Three charges in a plane, odd under reflection: a lower bound from the local energy, built term by term

Particles 1, 2 and 3 move in the xy plane with masses 1, 1 and 4 and charges −1, −1 and 2, and their centre of mass is at rest. The distances of 1 and 2 from 3 are a and b, and from each other u. Throughout, ∇² stands for Σ∇ᵢ²/mᵢ and ∇f·∇g for Σ∇ᵢf·∇ᵢg/mᵢ, summed over the moving particles. E is the lowest level with orbital angular momentum 0 whose spatial wave function is odd under y → −y. In units with ħ = 1, in which the Coulomb energy of unit charges at unit distance is 1,
  H = −∇²/2 + V, with V = −2/a − 2/b + 1/u.
A large variational calculation gives E ≈ −1.01339 (computed), and the continuum for this symmetry starts at −32/45 (the symmetry rules out s orbitals). The task is to prove a lower bound without a basis set.

Use Hylleraas's coordinates s = a + b, t = a − b and u. Let p = ab, and let c = (a² + b² − u²)/(2ab) be the cosine of the angle at 3. So V = 1/u − 2s/p, and the configurations are |t| ≤ u ≤ s. The Cartesian coordinates x₁, y₁, x₂, y₂ are measured from 3. The lowest state is unique and has no nodes beyond those that its symmetry forces, so it is χ times a function of s, t and u that is even in t, where χ = x₁y₂ − y₁x₂. As ∇²χ = 0, ∇²(χf) = χΔf, where Δf = ∇²f + 2∇χ·∇f/χ. Then
  |∇s|² = 5/2 + c/2, |∇t|² = 5/2 − c/2, |∇u|² = 2, ∇s·∇t = 0, ∇s·∇u = s(1 − c)/u, ∇t·∇u = t(1 + c)/u, Δs = 15s/(4p), Δt = −15t/(4p), Δu = 6/u.

The local energy of φ = χ exp(−S) is
  W = Hφ/φ = V + ΔS/2 − |∇S|²/2.
For any state ψ of this form, integration by parts gives ⟨ψ|H − W|ψ⟩ = ∫|∇ψ − ψ∇φ/φ|²/2 ≥ 0, so E ≥ inf W (Barta's inequality). Here S must be finite inside the region. It may have cusps, but no kink across a surface, which would add a delta function to W. W is concave in the coefficients of S, so optimizing them is a convex problem with one constraint for each configuration, and only a few constraints are active. Adding a multiple of f to S changes W at the rate Δf/2 − ∇S·∇f. It can raise the best bound by at most its coefficient times the sum of these rates, weighted by the active constraints' Lagrange multipliers. Limits are for ε → 0⁺. Where W diverges, the constraint is that its leading coefficient is not negative, and the rates are those of that coefficient. The rates use the printed coefficients. Multipliers and optimized values are only computed. The multipliers add up to 1, apart from those where W diverges, and negligible ones are left out. “Proved” means that W ≥ the bound, with its denominators cleared, was verified rigorously for all configurations by Bernstein subdivision. Proved bounds are rounded down, and the gaps and their percentages come from the bounds and E as printed.

Start with S = αs + βu, for which
  W = (3β + 1)/u − 5α²/4 − β² − αβs(1 − c)/u + (15α − 16)s/(8p) − α²c/4.
With β = 0 and α = 1.07, E ≥ −1.72 is proved, which leaves a gap of 0.71 to the computed E.
At the optimum, the active constraints are:
  (1) s = 2/ε, t = 1/ε, u = 1/ε (both far away, in line on the same side of 3): W → −3α²/2 − β², multiplier 1
  (2) s = 2 + ε, t = 2, u = 2 (particle 2 at 3, in line on the same side of 3): εW → 15α/4 − 4, multiplier 0.85

Each new term comes from a scan of simple ones, with constants sized from the variational wave function. Every candidate in turn is added, with all the coefficients roughly optimized, and one is picked by how much of the gap it closes, with a penalty for a long Δf. The other candidates shown are sampled afterwards, favouring those that gain, but leaving out any that beat it or nearly tie. Pairs of the candidates shown are tried too, though some may be skipped. A pair is kept only if it looks clearly better than those tried that include the term picked and have no tiny coefficient. The search also tries dropping a term that it added earlier, or changing any constant in it. These tries are reported only when they are adopted.

Round 1. About 80 candidates are tried for a term γf, including these:
  f = u²/(10 + s)², Δf = 16/(10 + s)² + 8s(c − 1)/(10 + s)³ − 15su²/(2p(10 + s)³) + 3u²(5 + c)/(10 + s)⁴.
  f = t², Δf = 5 − 15t²/(2p) − c. It makes ε²W → −4γ² at s = 2/ε, t = 1/ε, u = 1/ε, so γ = 0.
  f = t⁴/s³, Δf = 6t²(5 − c)/s³ + 6t⁴(5 + c)/s⁵ − 105t⁴/(4s³p).
  f = ln(5 + a) + ln(5 + b), Δf = 15/(4a(5 + a)) − 5/(4(5 + a)²) + 15/(4b(5 + b)) − 5/(4(5 + b)²).
  f = u³/(10 + s)³, Δf = 30u/(10 + s)³ + 18su(c − 1)/(10 + s)⁴ − 45su³/(4p(10 + s)⁴) + 6u³(5 + c)/(10 + s)⁵.
  f = st²/(s² + t²), Δf = s(4s⁶ − 57s⁴t² + 2s⁴u² − 34s²t⁴ − 8s²t²u² + 27t⁶ + 6t⁴u²)/((s² + t²)³(s² − t²)).
With all the coefficients optimized again:
  f | rates at (1), (2) | weighted sum | best γ | bound
  u²/(10 + s)² | 0, −0.017 | −0.014 | no gain (meaning under about 1% of what is left to gain)
  t⁴/s³ | 0.60, −26 | −22 | −0.021 | −1.54
  ln(5 + a) + ln(5 + b) | 0, 0.75 | 0.64 | 5.6 | −1.15
  u³/(10 + s)³ | 0, −0.0043 | −0.0037 | no gain
  st²/(s² + t²) | 0.39, −1.9 | −1.2 | −0.21 | −1.47
Keep ln(5 + a) + ln(5 + b), so that S = αs + βu + γ(ln(5 + a) + ln(5 + b)).
With γ = 6, β = 0.06 and α = 0.04, E ≥ −1.154 is proved, which leaves a gap of 0.14.
At the optimum, the active constraint is:
  (1) s = 4.4, t = 2.42, u = 3.29 (75° apart as seen from 3): multiplier 1

Round 2. About 70 candidates are tried for a term δf, including these:
  f = t²u/s², Δf = 2t²(3 + 4c)/(s²u) + u(5 − c)/s² + 3t²u(5 + c)/s⁴ − 15t²u/(s²p).
  f = t⁴/(2 + s)³, Δf = 6t²(5 − c)/(2 + s)³ − 15t⁴/(p(2 + s)³) − 45st⁴/(4p(2 + s)⁴) + 6t⁴(5 + c)/(2 + s)⁵.
  f = st²/(s² + t²).
  f = u²/(3 + u), Δf = 16/(3 + u) − 14u/(3 + u)² + 4u²/(3 + u)³.
  f = t²/(10 + u)², Δf = (5 − c)/(10 + u)² − 15t²/(2p(10 + u)²) − 4t²(5 + 2c)/(u(10 + u)³) + 12t²/(10 + u)⁴.
  f = s²/(10 + s), Δf = (5 + c)/(10 + s) + 15s²/(2p(10 + s)) − 2s(5 + c)/(10 + s)² − 15s³/(4p(10 + s)²) + s²(5 + c)/(10 + s)³.
With all the coefficients optimized again:
  f | rate at (1) | best δ | bound
  t²u/s² | 0.038 | no gain
  t⁴/(2 + s)³ | 0.14 | 0.020 | −1.149
  st²/(s² + t²) | −0.66 | −0.068 | −1.138
  u²/(3 + u) | 0.11 | 0.51 | −1.118
  t²/(10 + u)² | −0.019 | −2.7 | −1.108
  s²/(10 + s) | 0.10 | 0.39 | −1.122
Keep t²/(10 + u)², so that S = αs + βu + γ(ln(5 + a) + ln(5 + b)) + δt²/(10 + u)².
With δ = −3, γ = 3.2, β = 0.02 and α = 0.45, E ≥ −1.111 is proved, which leaves a gap of 0.098.
At the optimum, the active constraints are:
  (1) s = 4.08, t = 1.66, u = 2.93 (81° apart as seen from 3): multiplier 0.95
  (2) s = 1/ε + 0.7, t = 1/ε, u = 1/ε (particle 1 far away, in line on the same side of 3): W → −3α²/2 − 30αγ/107 − β² + 20βγ/107 − 250γ²/11449 + 75α/14 + 78500γ/80143 − 40/7, multiplier 0.05
Constraint (2) lies on s = 1/ε + ℓ, t = 1/ε, u = 1/ε for some ℓ, where
  W → (15α − 16)/(4ℓ) + 15γ/(4ℓ(5 + 0.5ℓ)) − 5γ/(8(5 + 0.5ℓ)²) − 3(α + 0.5γ/(5 + 0.5ℓ))²/2 − (β − 0.5γ/(5 + 0.5ℓ))².

Round 3. About 70 candidates are tried for a term ηf, including these:
  f = ln(1 + u), Δf = 6/(u(1 + u)) − 2/(1 + u)².
  f = st²/(30 + s² + t²), Δf = s(5 − c)/(30 + s² + t²) − 15st²/(4p(30 + s² + t²)) + 2st²(c − 20)/(30 + s² + t²)² − 15s³t²/(2p(30 + s² + t²)²) + 15st⁴/(2p(30 + s² + t²)²) + 4s³t²(5 + c)/(30 + s² + t²)³ + 4st⁴(5 − c)/(30 + s² + t²)³.
  f = u²/(s + u), Δf = 16/(s + u) + 4s(c − 1)/(s + u)² − 14u/(s + u)² − 15su²/(4p(s + u)²) + 4su(1 − c)/(s + u)³ + u²(9 + c)/(s + u)³.
  f = st²/(s² + t²).
  f = u²/(3 + u).
  f = s², Δf = 5 + 15s²/(2p) + c. It makes ε²W → −6η² at s = 1/ε + 2, t = 0, u = 2, so η = 0.
  f = u²/(2 + s), Δf = 16/(2 + s) + 4s(c − 1)/(2 + s)² − 15su²/(4p(2 + s)²) + u²(5 + c)/(2 + s)³.
With all the coefficients optimized again:
  f | rates at (1), (2) | weighted sum | best η | bound
  ln(1 + u) | −0.070, 0 | −0.067 | −0.45 | −1.080
  st²/(30 + s² + t²) | −0.042, −2.4 | −0.16 | −0.13 | −1.098
  u²/(s + u) | 0.097, −0.36 | 0.074 | 0.43 | −1.081
  st²/(s² + t²) | −0.14, −2.4 | −0.25 | −0.023 | −1.103
  u²/(3 + u) | 0.071, 0.56 | 0.095 | 0.41 | −1.074
  u²/(2 + s) | 0.26, −2.0 | 0.15 | 0.060 | −1.102
Keep u²/(3 + u), so that S = αs + βu + γ(ln(5 + a) + ln(5 + b)) + δt²/(10 + u)² + ηu²/(3 + u).
With η = 0.4, δ = −3.2, γ = 3.3, β = −0.29 and α = 0.421, E ≥ −1.075 is proved, which leaves a gap of 0.062.
At the optimum, the active constraints are:
  (1) s = 4.41, t = 1.81, u = 3.17 (81° apart as seen from 3): multiplier 0.838
  (2) s = 2.6, t = 1.3, u = 1.3 (in line on the same side of 3): multiplier 0.07
  (3) s = 1/ε + 0.7, t = 1/ε, u = 1/ε + 0.6 (particle 1 far away, 136° apart as seen from 3): multiplier 0.05
  (4) s = 25.3, t = 23, u = 25.3 (in line on opposite sides of 3): multiplier 0.04
  (5) s = 1/ε + 0.7, t = 1/ε, u = 1/ε + 0.2 (particle 1 far away, 65° apart as seen from 3): multiplier 0.002

Round 4. About 70 candidates are tried for a term ζf, including these:
  f = u²/(10 + u), Δf = 16/(10 + u) − 14u/(10 + u)² + 4u²/(10 + u)³.
  f = u³/(2 + s)³, Δf = 30u/(2 + s)³ + 18su(c − 1)/(2 + s)⁴ − 45su³/(4p(2 + s)⁴) + 6u³(5 + c)/(2 + s)⁵.
  f = u²/(2 + s)², Δf = 16/(2 + s)² + 8s(c − 1)/(2 + s)³ − 15su²/(2p(2 + s)³) + 3u²(5 + c)/(2 + s)⁴.
  f = ln(10 + s² + t²), Δf = 4(100 + 7s² + 7t² + u²)/(10 + s² + t²)².
  f = t²u/(2 + s)³, Δf = 2t²(5 + 2c)/(u(2 + s)³) + u(5 − c)/(2 + s)³ − 15t²u/(2p(2 + s)³) + 6st²(c − 1)/(u(2 + s)⁴) − 45st²u/(4p(2 + s)⁴) + 6t²u(5 + c)/(2 + s)⁵.
With all the coefficients optimized again:
  f | rates at (1), (2), (3), (4), (5) | weighted sum | best ζ | bound
  u²/(10 + u) | 0.065, 0.72, −1.4, −1.6, −0.20 | −0.030 | no gain
  u³/(2 + s)³ | 0.065, 0.23, 0, −0.15, 0 | 0.065 | 0.27 | −1.062
  u²/(2 + s)² | 0.051, 0.43, 0, −0.11, 0 | 0.068 | 0.40 | −1.060
  ln(10 + s² + t²) | −0.090, 0.20, 0, −0.028, 0 | −0.063 | −0.22 | −1.065
  t²u/(2 + s)³ | 0.027, 0.079, 0, −0.058, 0 | 0.026 | 0.46 | −1.068
Keep u²/(2 + s)², so that S = αs + βu + γ(ln(5 + a) + ln(5 + b)) + δt²/(10 + u)² + ηu²/(3 + u) + ζu²/(2 + s)².
With ζ = 0.4, η = 0.37, δ = −3, γ = 3.2, β = −0.33 and α = 0.47, E ≥ −1.062 is proved, which leaves a gap of 0.049.
At the optimum, the active constraints are:
  (1) s = 4.3, t = 1.75, u = 3.48 (100° apart as seen from 3): multiplier 0.75
  (2) s = 3.6, t = 1.7, u = 1.7 (in line on the same side of 3): multiplier 0.13
  (3) s = 1/ε + 1.24, t = 1/ε, u = 1/ε (particle 1 far away, in line on the same side of 3): multiplier 0.09
  (4) s = 3.6, t = 1, u = 3.6 (in line on opposite sides of 3): multiplier 0.03
  (5) s = 2 + ε, t = 0, u = ε (particles 1 and 2 together): εW → 3β + 1, multiplier 0.013

Round 5. Try other constants in the term ln(5 + a) + ln(5 + b), written as ln(k + a) + ln(k + b):
  k = 1: −1.137
  k = 2: −1.095
  k = 10: −1.052
Keep k = 10, so that S = αs + βu + γ(ln(10 + a) + ln(10 + b)) + δt²/(10 + u)² + ηu²/(3 + u) + ζu²/(2 + s)².
With ζ = 0.47, η = 0.35, δ = −3, γ = 7.7, β = −0.329 and α = 0.297, E ≥ −1.053 is proved, which leaves a gap of 0.040.
At the optimum, the active constraints are:
  (1) s = 4.84, t = 1.99, u = 3.37 (76° apart as seen from 3): multiplier 0.66
  (2) s = 3.77, t = 1.54, u = 3.77 (in line on opposite sides of 3): multiplier 0.23
  (3) s = 4, t = 1.8, u = 1.8 (in line on the same side of 3): multiplier 0.11
  (4) s = 1/ε + ε, t = 1/ε, u = 1/ε (particle 2 at 3, particle 1 far away, in line on the same side of 3): εW → 15α/4 + 3γ/8 − 4, multiplier 0.067
  (5) s = 2 + ε, t = 0, u = ε (particles 1 and 2 together): εW → 3β + 1, multiplier 0.015

Round 6. About 60 candidates are tried for a term κf, including these:
  f = t²u/(2 + s)³.
  f = s²/(5 + s), Δf = (5 + c)/(5 + s) + 15s²/(2p(5 + s)) − 2s(5 + c)/(5 + s)² − 15s³/(4p(5 + s)²) + s²(5 + c)/(5 + s)³.
  f = u²/(10 + s²), Δf = 16/(10 + s²) + 8s²(c − 1)/(10 + s²)² − u²(5 + c)/(10 + s²)² − 15s²u²/(2p(10 + s²)²) + 4s²u²(5 + c)/(10 + s²)³.
  f = u²/(10 + s)².
  f = ln(10 + s² + t²).
  f = u/(2 + s), Δf = 6/(u(2 + s)) + 2s(c − 1)/(u(2 + s)²) − 15su/(4p(2 + s)²) + u(5 + c)/(2 + s)³.
With all the coefficients optimized again:
  f | rates at (1), (2), (3), (4), (5) | weighted sum | best κ | bound
  t²u/(2 + s)³ | 0.030, −0.0053, 0.079, 0, 0 | 0.027 | 0.16 | −1.050
  s²/(5 + s) | −0.29, 0.41, −0.20, 3.8, 0 | 0.14 | no gain
  u²/(10 + s²) | 0.085, −0.48, 0.40, 0, 0 | −0.010 | −0.23 | −1.051
  u²/(10 + s)² | 0.00871, −0.0474, 0.0493, 0, 0 | 0.00027 | no gain
  ln(10 + s² + t²) | −0.15, 0.15, −0.16, 0, 0 | −0.082 | −0.13 | −1.045
  u/(2 + s) | 0.034, −0.27, 0.39, 0, 0.75 | 0.014 | no gain
Keep ln(10 + s² + t²), so that S = αs + βu + γ(ln(10 + a) + ln(10 + b)) + δt²/(10 + u)² + ηu²/(3 + u) + ζu²/(2 + s)² + κ ln(10 + s² + t²).
With κ = −0.13, ζ = 0.37, η = 0.38, δ = −2.7, γ = 6.6, β = −0.333 and α = 0.407, E ≥ −1.047 is proved, which leaves a gap of 0.034.

In all, S = 0.407s − 0.333u + 6.6(ln(10 + a) + ln(10 + b)) − 2.7t²/(10 + u)² + 0.38u²/(3 + u) + 0.37u²/(2 + s)² − 0.13 ln(10 + s² + t²)
gives E ≥ −1.047. The gap is 4.8% of the first one, and 11% of the binding energy. Optimized, all the terms give −1.045, and leaving out one that was added earlier would give:
  without ln(10 + a) + ln(10 + b): −1.71
  without t²/(10 + u)²: −1.073
  without u²/(3 + u): −1.077
  without u²/(2 + s)²: −1.059